Interstitial ordering on the stacked triangular lattice, with V₁, V₂, V₃, V₃′ and V₄

The infinite stacked triangular lattice consists of the integer points (x, y, z), with metric R² = x² + xy + y² + 2z². Each site has an occupation n = 0 or 1, and H = Σ V nᵢnⱼ, counting each pair once, with couplings labelled by symmetry class. The particles model guest atoms in the galleries of a layered host, ignoring any lower symmetry of the host.

class | R² | example | pairs per site
1 | 1 | (0,0,0) to (1,0,0) | 3
2 | 2 | (0,0,0) to (0,0,1) | 1
3 | 3 | (0,0,0) to (1,0,1), Δz = ±1 | 6
3′ | 3 | (0,0,0) to (1,1,0), Δz = 0 | 3
4 | 4 | (0,0,0) to (2,0,0) | 3

Bound the least energy per site E₀ at each filling θ from 0 to 1/2, for (V₁, V₂, V₃, V₃′, V₄) = (6, 2, 1, 1, −1), (6, 1, 1, 2, 2) and (4, 1, 1, 1, 1).

With spatial averages θ = ⟨n⟩ and P = ⟨nᵢnⱼ⟩, the energy per site is E = 3V₁P₁ + V₂P₂ + 6V₃P₃ + 3V₃′P₃′ + 3V₄P₄. An inequality that holds in every state of a small cluster can be averaged over all the cluster's symmetry images. That makes it a linear constraint on these moments in any configuration, periodic or not. Below, a, b, c, … are the values on a cluster's sites, in order, and brackets give the classes of their pairs. Coexisting domains of two structures attain the chord between their points (θ, E). Kanamori's method proves a chord to be E₀ by writing E minus the chord as a sum of nonnegative terms.

For (6, 2, 1, 1, −1), E = 18P₁ + 2P₂ + 6P₃ + 3P₃′ − 3P₄. A search of periodic cells suggests these structures, with moments (θ, P₁, P₂, P₃, P₃′, P₄):
I: the empty lattice; (0, 0, 0, 0, 0, 0); E = 0
II: particles only at (0,0,0), with periods (2,0,0), (0,2,0), (0,0,2) (8-site cell); (1/8, 0, 0, 0, 0, 1/8); E = −3/8
III: particles only at (0,0,0), with periods (1,0,1), (1,0,−1), (0,2,0) (4-site cell); (1/4, 0, 0, 1/12, 0, 1/4); E = −1/4
IV: particles only at (0,0,0), (1,0,0), (0,0,1), with periods (2,0,0), (0,2,0), (0,0,2) (8-site cell); (3/8, 1/12, 1/4, 1/12, 1/12, 3/8); E = 13/8
V: particles only where y + z ≡ 0 mod 2 (2-site cell); (1/2, 1/6, 0, 1/3, 1/6, 1/2); E = 4

On the pair a (0,0,0), b (2,0,0) [in class 4], L₁ = ⟨b(1−a)⟩ = θ − P₄ ≥ 0.
Chord I–II is exact, as E + 3θ = 3L₁ + 18P₁ + 2P₂ + 6P₃ + 3P₃′ ≥ 0.
On the 9-site cluster a (0,0,0), b (1,0,0), c (2,0,0), d (0,1,0), e (1,1,0), f (1,−1,1), g (0,0,1), k (1,0,1), l (0,1,1) [ab, ad, bc, bd, be, ce, de, fg, fk, gk, gl, kl in class 1; ag, bk, dl in 2; af, ak, al, bf, bg, bl, ck, dg, dk, ek, el in 3; ae, cd, fl in 3′; ac in 4; cf, cl, df, eg in a further class 5, with R² = 5; cg, ef in a further class 6, with R² = 6], the integer N = 2a+b−c+d+e+f+g+k+l has ⟨N⟩ = 8θ and ⟨N²⟩ = 12θ + 20P₁ + 8P₂ + 24P₃ + 4P₃′ − 4P₄, so (N−1)(N−2) ≥ 0 gives L₂ = 1 − 6θ + 10P₁ + 4P₂ + 12P₃ + 2P₃′ − 2P₄ ≥ 0.
Chord II–III is exact, as E − (θ − 1/2) = 2L₁ + (1/2)L₂ + 13P₁ + 2P₃′ ≥ 0.
On (0,0,0), (2,0,0), (0,1,0) [ac in 1; bc in 3′; ab in 4], (a−b+c)(a−b+c−1) ≥ 0 gives L₃ = θ + P₁ − P₃′ − P₄ ≥ 0.
On the rhombus a (0,0,0), b (1,0,0), c (0,1,0), d (1,1,0) [ab, ac, bc, bd, cd in 1; ad in 3′], N = a+b+c+d has ⟨N⟩ = 4θ and ⟨N²⟩ = 4θ + 10P₁ + 2P₃′, so (N−1)(N−2) ≥ 0 gives L₄ = 1 − 4θ + 5P₁ + P₃′ ≥ 0.
On the sites of L₂, N = 2a+b−c+d+e+f+g+k+l has ⟨N⟩ = 8θ and ⟨N²⟩ = 12θ + 20P₁ + 8P₂ + 24P₃ + 4P₃′ − 4P₄, so (N−2)(N−3) ≥ 0 gives L₅ = 3 − 14θ + 10P₁ + 4P₂ + 12P₃ + 2P₃′ − 2P₄ ≥ 0.
Chord III–IV is exact, as E − (15θ − 4) = (3/2)L₁ + (1/2)L₃ + (5/2)L₄ + (1/2)L₅ ≥ 0.
On the sites of L₂, N = 2a+b−c+d+e+f+g+k+l has ⟨N⟩ = 8θ and ⟨N²⟩ = 12θ + 20P₁ + 8P₂ + 24P₃ + 4P₃′ − 4P₄, so (N−3)(N−4) ≥ 0 gives L₆ = 3 − 11θ + 5P₁ + 2P₂ + 6P₃ + P₃′ − P₄ ≥ 0.
Chord IV–V is exact, as E − (19θ − 11/2) = (3/2)L₁ + (1/2)L₃ + (5/2)L₄ + L₆ ≥ 0.

So at chemical potential μ the ground state has θ = 1/8 for −3 < μ < 1, θ = 1/4 for 1 < μ < 15 and θ = 3/8 for 15 < μ < 19. A linear program at fixed θ also bounds E₀, starting from the range that the one-site moment leaves each term alone (Fréchet's inequalities). The table gives its bound at the θ of II, III, IV and V as larger clusters are admitted, and the worst gap there, relative to the 5/2 by which V beats a random arrangement with the same θ, which has E = 13/2.

θ | 1/8 | 1/4 | 3/8 | 1/2 | gap
each term alone (Fréchet) | −3/8 | −3/4 | −9/8 | −3/2 | 220%
plus L on ≤ 3 sites | −3/8 | −3/4 | −9/8 | −3/2 | 220%
plus L on ≤ 4 sites | −3/8 | −3/4 | 5/8 | 2 | 80%
plus L on ≤ 9 sites | −3/8 | −1/4 | 13/8 | 4 | 0

For (6, 1, 1, 2, 2), E = 18P₁ + P₂ + 6P₃ + 6P₃′ + 6P₄. The candidates are:
I: θ = 0, E = 0
VI: particles only where 3x + y + 4z ≡ 0 mod 8 (8-site cell); (1/8, 0, 0, 0, 0, 0); E = 0
VII: particles only at (0,0,0), (0,0,2), with periods (2,−1,−1), (1,1,1), (1,−2,1) (9-site cell); (2/9, 0, 1/9, 0, 1/9, 0); E = 7/9
VIII: particles only where x − y ≡ 0 mod 3 (3-site cell); (1/3, 0, 1/3, 0, 1/3, 0); E = 7/3
IX: particles only at (0,0,0), (0,1,0), (0,1,1), (0,1,2), with periods (2,−1,−1), (1,1,1), (1,−2,1) (9-site cell); (4/9, 1/9, 1/3, 1/9, 1/3, 1/9); E = 17/3
X: particles only where x − y ≡ 0, 1 mod 4 (4-site cell); (1/2, 1/6, 1/2, 1/6, 1/3, 1/6); E = 15/2

Chord I–VI is exact, as E = 18P₁ + P₂ + 6P₃ + 6P₃′ + 6P₄ ≥ 0.
On a (0,−1,0), b (1,−1,0), c (−1,0,0), d (0,0,0), e (1,0,0), f (−1,1,0), g (0,1,0), k (0,0,1) [ab, ac, ad, bd, be, cd, cf, de, df, dg, eg, fg in 1; dk in 2; ak, bk, ck, ek, fk, gk in 3; ae, af, bc, bg, cg, ef in 3′; ag, bf, ce in 4], N = a+b+c+d+e+f+g+k has ⟨N⟩ = 8θ and ⟨N²⟩ = 8θ + 24P₁ + 2P₂ + 12P₃ + 12P₃′ + 6P₄, so (N−1)(N−2) ≥ 0 gives L₇ = 1 − 8θ + 12P₁ + P₂ + 6P₃ + 6P₃′ + 3P₄ ≥ 0.
Chord VI–VII is exact, as E − (8θ − 1) = L₇ + 6P₁ + 3P₄ ≥ 0.
On a (0,−1,0), b (−1,0,0), c (0,0,0), d (1,0,0), e (0,1,0), f (0,0,1) [ab, ac, bc, cd, ce, de in 1; cf in 2; af, bf, df, ef in 3; ad, be in 3′; ae, bd in 4], N = a+b+c+d+e+f has ⟨N⟩ = 6θ and ⟨N²⟩ = 6θ + 12P₁ + 2P₂ + 8P₃ + 4P₃′ + 4P₄, so (N−1)(N−2) ≥ 0 gives L₈ = 1 − 6θ + 6P₁ + P₂ + 4P₃ + 2P₃′ + 2P₄ ≥ 0.
On a (0,0,0), b (1,0,0), c (2,0,0), d (0,1,0), e (1,1,0), f (0,2,0) [ab, ad, bc, bd, be, ce, de, df, ef in 1; ae, bf, cd in 3′; ac, af, cf in 4], N = a+b+c+d+e+f has ⟨N⟩ = 6θ and ⟨N²⟩ = 6θ + 18P₁ + 6P₃′ + 6P₄, so (N−1)(N−2) ≥ 0 gives L₉ = 1 − 6θ + 9P₁ + 3P₃′ + 3P₄ ≥ 0.
Chord VII–VIII is exact, as E − (14θ − 7/3) = L₈ + (4/3)L₉ + 2P₃ ≥ 0.
On the sites of L₉, N = a+b+c+d+e+f has ⟨N⟩ = 6θ and ⟨N²⟩ = 6θ + 18P₁ + 6P₃′ + 6P₄, so (N−2)(N−3) ≥ 0 gives L₁₀ = 1 − 4θ + 3P₁ + P₃′ + P₄ ≥ 0.
On the sites of L₈, N = a+b+c+d+e+f has ⟨N⟩ = 6θ and ⟨N²⟩ = 6θ + 12P₁ + 2P₂ + 8P₃ + 4P₃′ + 4P₄, so (N−2)(N−3) ≥ 0 gives L₁₁ = 3 − 12θ + 6P₁ + P₂ + 4P₃ + 2P₃′ + 2P₄ ≥ 0.
On a (0,0,0), b (1,0,0), c (2,0,0), d (0,1,0), e (1,1,0), f (0,2,0), g (1,0,1), k (0,1,1), l (1,1,1), add these lines, whose means follow the arrows:
  −2(g + k + l) − 3(a + b + c + d + e + f) → −24θ
  ab + ad + bc + bd + be + ce + de + df + ef → 9P₁
  ag + ak + bk + bl + cg + cl + dg + dl + eg + ek + fk + fl → 12P₃
  ae + bf + cd → 3P₃′
  ac + af + cf → 3P₄
Over 2⁹ states the least sum is −7, so L₁₂ = 7 − 24θ + 9P₁ + 12P₃ + 3P₃′ + 3P₄ ≥ 0.
Chord VIII–IX is exact, as E − (30θ − 23/3) = (7/2)L₁₀ + L₁₁ + (1/6)L₁₂ ≥ 0.
On (0,0,0), (2,0,0), (0,2,0) [all pairs in class 4], (a+b+c−1)(a+b+c−2) ≥ 0 gives L₁₃ = 1 − 3θ + 3P₄ ≥ 0.
On (0,0,0), (1,0,0), (0,1,0) [all pairs in class 1], (a+b+c−1)(a+b+c−2) ≥ 0 gives L₁₄ = 1 − 3θ + 3P₁ ≥ 0.
On the sites of L₇, N = a+b+c+d+e+f+g+k has ⟨N⟩ = 8θ and ⟨N²⟩ = 8θ + 24P₁ + 2P₂ + 12P₃ + 12P₃′ + 6P₄, so (N−3)(N−4) ≥ 0 gives L₁₅ = 6 − 24θ + 12P₁ + P₂ + 6P₃ + 6P₃′ + 3P₄ ≥ 0.
Chord IX–X is exact, as E − (33θ − 9) = L₁₃ + 2L₁₄ + L₁₅ ≥ 0.
So θ = 1/8 for 0 < μ < 8, θ = 2/9 for 8 < μ < 14, θ = 1/3 for 14 < μ < 30 and θ = 4/9 for 30 < μ < 33.

For (4, 1, 1, 1, 1), E = 12P₁ + P₂ + 6P₃ + 3P₃′ + 3P₄. The candidates are:
I: θ = 0, E = 0
VI: θ = 1/8, E = 0
XI: particles only where x − y + 3z ≡ 0 mod 6 (6-site cell); (1/6, 0, 0, 0, 1/18, 0); E = 1/6
VII: θ = 2/9, E = 4/9
VIII: θ = 1/3, E = 4/3
IX: θ = 4/9, E = 11/3
X: θ = 1/2, E = 5

Chord I–VI is exact, as E = 12P₁ + P₂ + 6P₃ + 3P₃′ + 3P₄ ≥ 0.
Chord VI–XI is exact, as E − (4θ − 1/2) = (1/2)L₇ + 6P₁ + (1/2)P₂ + 3P₃ + (3/2)P₄ ≥ 0.
On a (0,0,0), b (1,0,0), c (0,1,0), d (0,0,1), e (1,0,1), f (0,1,1) [ab, ac, bc, de, df, ef in 1; ad, be, cf in 2; ae, af, bd, bf, cd, ce in 3], N = a+b+c+d+e+f has ⟨N⟩ = 6θ and ⟨N²⟩ = 6θ + 12P₁ + 6P₂ + 12P₃, so (N−1)(N−2) ≥ 0 gives L₁₆ = 1 − 6θ + 6P₁ + 3P₂ + 6P₃ ≥ 0.
Chord XI–VII is exact, as E − (5θ − 2/3) = (1/2)L₇ + (1/6)L₁₆ + 5P₁ + 2P₃ + (3/2)P₄ ≥ 0.
Chord VII–VIII is exact, as E − (8θ − 4/3) = L₉ + (1/3)L₁₆ + P₁ + 4P₃ ≥ 0.
Chord VIII–IX is exact, as E − (21θ − 17/3) = (1/2)L₁₀ + L₁₁ + (1/6)L₁₂ + L₁₄ ≥ 0.
On (0,0,0), (0,1,0), (1,0,1) [ab in 1; ac, bc in 3], (a+b+c−1)(a+b+c−2) ≥ 0 gives L₁₇ = 1 − 3θ + P₁ + 2P₃ ≥ 0.
On the sites of L₁₆, N = a+b+c+d+e+f has ⟨N⟩ = 6θ and ⟨N²⟩ = 6θ + 12P₁ + 6P₂ + 12P₃, so (N−2)(N−3) ≥ 0 gives L₁₈ = 1 − 4θ + 2P₁ + P₂ + 2P₃ ≥ 0.
On the sites of L₇, N = a+b+c+2d+e+f+g+k has ⟨N⟩ = 9θ and ⟨N²⟩ = 11θ + 36P₁ + 4P₂ + 12P₃ + 12P₃′ + 6P₄, so (N−4)(N−5) ≥ 0 gives L₁₉ = 10 − 35θ + 18P₁ + 2P₂ + 6P₃ + 6P₃′ + 3P₄ ≥ 0.
On a (0,−1,0), b (1,−1,0), c (2,−1,0), d (−1,0,0), e (0,0,0), f (1,0,0), g (2,0,0), k (−1,1,0), l (0,1,0), m (1,1,0), o (−1,2,0), p (0,2,0), r (0,0,1), s (1,0,1), t (0,1,1), add:
  −4(a + c + d + g + o + p + r + s + t) − 5(b + k + m) − 7(e + f + l) → −72θ
  2(ad + cg + ef + el + fl + op) + ab + ae + bc + be + bf + cf + de + dk + ek + fg + fm + gm + kl + ko + lm + lo + lp + mp → 30P₁
  er + fs + lt → 3P₂
  2(ar + cs + dr + gs + ot + pt) + br + bs + es + et + fr + ft + kr + kt + lr + ls + ms + mt → 24P₃
  af + ak + bd + bg + bl + ce + cm + dl + em + eo + fk + fp + gl + kp + mo → 15P₃′
  al + bk + bm + cl + df + eg + ep + fo + km → 9P₄
Over 2¹⁵ states the least sum is −19, so L₂₀ = 19 − 72θ + 30P₁ + 3P₂ + 24P₃ + 15P₃′ + 9P₄ ≥ 0.
Chord IX–X is not proved: E − (24θ − 232/33) = (5/11)L₁₃ + (34/33)L₁₄ + (10/11)L₁₇ + (2/11)L₁₈ + (3/11)L₁₉ + (1/11)L₂₀ ≥ 0 falls 1/33 short, at moments (31/66, 3/22, 1/3, 3/22, 23/66, 3/22) for which no structure was found.
So θ = 1/8 for 0 < μ < 4, θ = 1/6 for 4 < μ < 5, θ = 2/9 for 5 < μ < 8 and θ = 1/3 for 8 < μ < 21. This leaves out the structures next to an unproved chord.

The searches whose results were kept took 0.8 s, with candidate clusters and inequalities already listed.